Can He₃H₂⁷⁺ as a piece of the body-centred cubic lattice hold together at any size?

Nuclei 1–5, of charges 1, 2, 2, 2, 1, are fixed at (0,0,1), (1,1,0), (1,1,2), (1,1,4) and (2,2,3), in units of a/√3. An electron in ℝ³, at distances r₁, …, r₅ from them, has H = −½Δ − 1/r₁ − 2/r₂ − 2/r₃ − 2/r₄ − 1/r₅ in atomic units. Does its ground energy E(a), plus the nuclear repulsion, ever fall below He⁺'s −2? If the charges are multiplied by t, below which t* does some size fall under the scaled atom's −2t²?

Bounds are rounded outwards (lower ones down, upper ones up), with coefficients of −1/a² rounded up and sizes after "up to" rounded down. The gap comes from the printed bounds.

The point group C₂h makes the sites within {1,5} and {2,4} equivalent. The repulsion is u/a with u = 8/1 + 8/1.15 + 4/1.91 + 1/2 + 4/2.31, which with exact distances is between 19.2 and 19.3. So He₃H₂⁷⁺ can be bound only where B = a(−2 − E) exceeds u.

Large a. For any vector field F, ‖∇ψ + Fψ‖² ≥ 0 shows that E is above the least value of W = potential + ½div F − ½F². Take F radial, of size Z(1 − r²/(0.5a)²), within 0.5a of each nucleus Z, and zero elsewhere. There the other charges Z′, at distances xa, attract by at most Φ/a + Gr/a², with Φ = Σ Z′/x and G = Σ Z′/(x(x − 0.5)). So W ≥ −Z²/2 − Φ/a − Gr/a² + (Z²r²/2 − 2Zr)/(0.5a)². Minimizing over r leaves −Z²/2 − Φ/a − (2 + 0.25G/Z)²/(0.5a²). Outside, W is harmonic, and it jumps up on leaving a sphere, so it is no lower. With exact distances and Φ and G rounded up, E is above the least of these:
site 1: Φ = 4/1 + 2/1.91 + 1/2 ≈ 5.55 and G = 4/(1×0.5) + 2/(1.91×1.41) + 1/(2×1.5) ≈ 9.08, giving −0.5 − 5.55/a − 36.5/a²;
site 2: Φ = 1/1 + 2/1.15 + 1/1.91 + 2/2.31 ≈ 4.13 and G = 1/(1×0.5) + 2/(1.15×0.655) + 1/(1.91×1.41) + 2/(2.31×1.81) ≈ 5.5, giving −2 − 4.13/a − 14.5/a²;
site 3: Φ = 2/1 + 4/1.15 ≈ 5.47 and G = 2/(1×0.5) + 4/(1.15×0.655) ≈ 9.3, giving −2 − 5.47/a − 20.1/a².

Small a. E rises with a (Lieb–Simon) from the united atom's −32, so B ≤ u up to a = 19.2/30 ≥ 0.64. Birman–Schwinger floors carry that on. They keep 2 shells of Sturmians a site, and overstate the attraction by giving all later shells the next one's strength, 1/3:
E(0.64) ≥ −10.8 covers a ≤ 19.2/8.8, so up to 2.1.
E(2.1) ≥ −8.01 covers a ≤ 19.2/6.01, so up to 3.1.
From 3.1 on, the large-a formula gives B ≤ 12.7 ≤ 19.2. So no size of this He₃H₂⁷⁺ is bound. With 1 shell the steps only get to 1.8. It takes 2 steps with 2 shells (30 ms) and one step with 3 shells (20 ms).

Charges times t, at size a/t, have t² times the energy and t³ times the repulsion, so t* = sup B/u. (Below it the cluster beats one atom and bare nuclei, though it may still break up in other ways.) The floors below use 12 shells, or where starred Neumann bracketing with a sphere around each nucleus. Between rows E rises, and a²E lies above its chord, being a minimum of functions linear in a. That gives a ceiling on B throughout the stretch from the row before. The last column, from Gaussians, is uncertified.
a | E ≥ | B ≤ | B ≤, throughout | B ≈
0.25 | −17.52 | 3.88 | 4.38 | 3.88
0.5 | −11.89 | 4.95 | 4.95 | 4.94
0.75 | −9.150 | 5.37 | 5.37 | 5.36
1 | −7.534 | 5.54 | 5.54 | 5.53
1.25 | −6.471 | 5.59 | 5.60 | 5.58
1.5 | −5.728 | 5.60 | 5.62 | 5.57
2 | −4.783 | 5.57 | 5.66 | 5.52
2.5 | −4.231 | 5.58 | 5.63 | 5.49
3 | −3.878 | 5.64 | 5.66 | 5.47
4 | −3.468 | 5.88 | 5.93 | 5.47
5 | −3.251 | 6.26 | 6.27 | 5.46
6 | −3.134 | 6.81 | 6.81 | 5.46
7.5 | −3.054 | 7.91 | 7.91 | 5.46
10 | −2.737* | 7.37 | 8.03 | 5.46
Beyond 10, the large-a formula gives B ≤ 7.48. At a = 1.25 a Sturmian trial function has E ≤ −6.448, so B reaches 5.56. The ceiling 8.03 comes from 7.5 ≤ a ≤ 10, where B is really about 5.46, so most of the slack there is in the floors. So 5.56/19.3 ≤ t* ≤ 8.03/19.2, or t* is in [0.288, 0.419], a gap of 45% of the lower end.